Delsarte–Yudin bounds for 13 pure states on ℂP² with the frame potential (1 − r²)⁵

N = 13 pure states of a system with 3 levels act as classical particles. Unit vectors x and y have the distance r = √(1 − |⟨x,y⟩|²). The energy E sums (1 − r²)⁵ over all 78 pairs, and E₀ is its minimum.

Bounds are rounded outwards (lower ones down, upper ones up). Gaps come from the printed bounds, and shares of the gap are rounded so that they add up.

With t = |⟨x,y⟩|², a pair has f(t) = t⁵. The zonal polynomials of ℂP² are P₁ = (3t − 1)/2, P₂ = (10t² − 8t + 1)/3, P₃ = (35t³ − 45t² + 15t − 1)/4, P₄ = (126t⁴ − 224t³ + 126t² − 24t + 1)/5, … By the addition theorem, each structure factor S_k = 1 + (2/13) Σ_pairs P_k(t) is a sum of squares. For h = Σ c_k P_k,
E = 84.5 c₀ − 6.5 h(1) + Σ_pairs (f − h) + 6.5 Σ_(k≥1) c_k S_k,
so E₀ ≥ 84.5 c₀ − 6.5 h(1) if h ≤ f and c₁, c₂, … ≥ 0.

Where should h touch f? The uniform moments are ⟨t^j⟩ = 1/3, 1/6, 1/10, … If S₁ to S_m vanished, a particle's 12 partners would have Σ t^j = 13⟨t^j⟩ − 1 = 10/3, 7/6, 3/10, … up to j = m. Rule m, the Gauss or Radau quadrature for these sums, puts w partners at each root t of a polynomial. As f's derivatives are nonnegative, its Hermite interpolant there is an h ≤ f. Each has c_k ≥ 0, and proves E₀ ≥ 6.5 Σ w f. The last column is the rule's own 1 + Σ w P_(m+1)(t), which no real configuration can make negative. All entries are calculated from the unrounded t and w.
m | polynomial | t (w) | f(t) | lower bound | S_(m+1)
1 | 18t − 5 | 5/18 (12) | 0.001654 | 0.128 | −0.80
2 | t(20t − 7) | 0 (2.48), 7/20 (9.52) | 0, 0.005252 | 0.3251 | 0.95
At m = 3, 40t² + 4t − 5 has a root outside (0, 1). Rule 2 has S₄ = 2.1, S₅ = 0.0079, S₆ = 1.3, S₇ = 1.1, S₈ = 1.1, and nothing negative up to k = 14, so by duality those degrees add nothing.

For an explicit h of degree 2, round the nodes to 0, 0.35, 0.35 (doubled where h is tangent). Calculated unrounded and shown to 6 decimals, f's divided differences are
order 0: 0, 0.005252, 0.005252
order 1: 0.015006, 0.075031
order 2: 0.1715
h = 0.015006t + 0.1715t(t − 0.35)
= −0.045019t + 0.1715t²
= 0.013577 + 0.061454 P₁ + 0.05145 P₂.
Here f − h = t(t − 0.35)² f⁽³⁾(ξ)/6 ≥ 0, h(1) = 0.126481 and E₀ ≥ 0.325.

The best of 1000 numerical descents has, numerically, 3 kinds of site (8 + 4 + 1). Its pairs lie at t = 0 (×12), 0.022 (×4), 0.291 (×24), 1/3 (×6), 0.383 (×24), 0.426 (×8), where f = 0, 5×10⁻⁹, 0.002093, 0.004115, 0.008224, 0.01399 (at the unrounded t). Its verified energy gives 0.3251 ≤ E₀ ≤ 0.3843. Relative to the upper bound, the gap is 67% at degree 1 and 15% at 2.

Of the remaining gap of 0.0592, Σ (f − h) supplies 74.8% (all shares are uncertified, and from unrounded values). Here the trial's pairs are assigned to the relaxed optimum's nearest shell in t:
r | partners, relaxed | partners, trial | share of gap
0.806 | 9.52 | 9.54 | 68.6%
1.000 | 2.48 | 2.46 | 6.2%
The S_k supply 25.2%. Forbidding P_k at degree 2 adds the last column to the relative gap. A 0 means zero within the solvers' tolerance.
k | c_k | relaxed S_k | trial S_k | share of gap | loss
1 | 0.0615 | 0 | 0.00091 | 0.6% | 85%
2 | 0.0515 | 0 | 0.043 | 24.6% | 51%

No slack term can exceed the gap, so a ground state has every r ≥ 0.6 (by interval bounds on the last f − h; the trial's least is 0.758) and S₁ ≤ 0.0592/(6.5c₁) ≤ 0.15.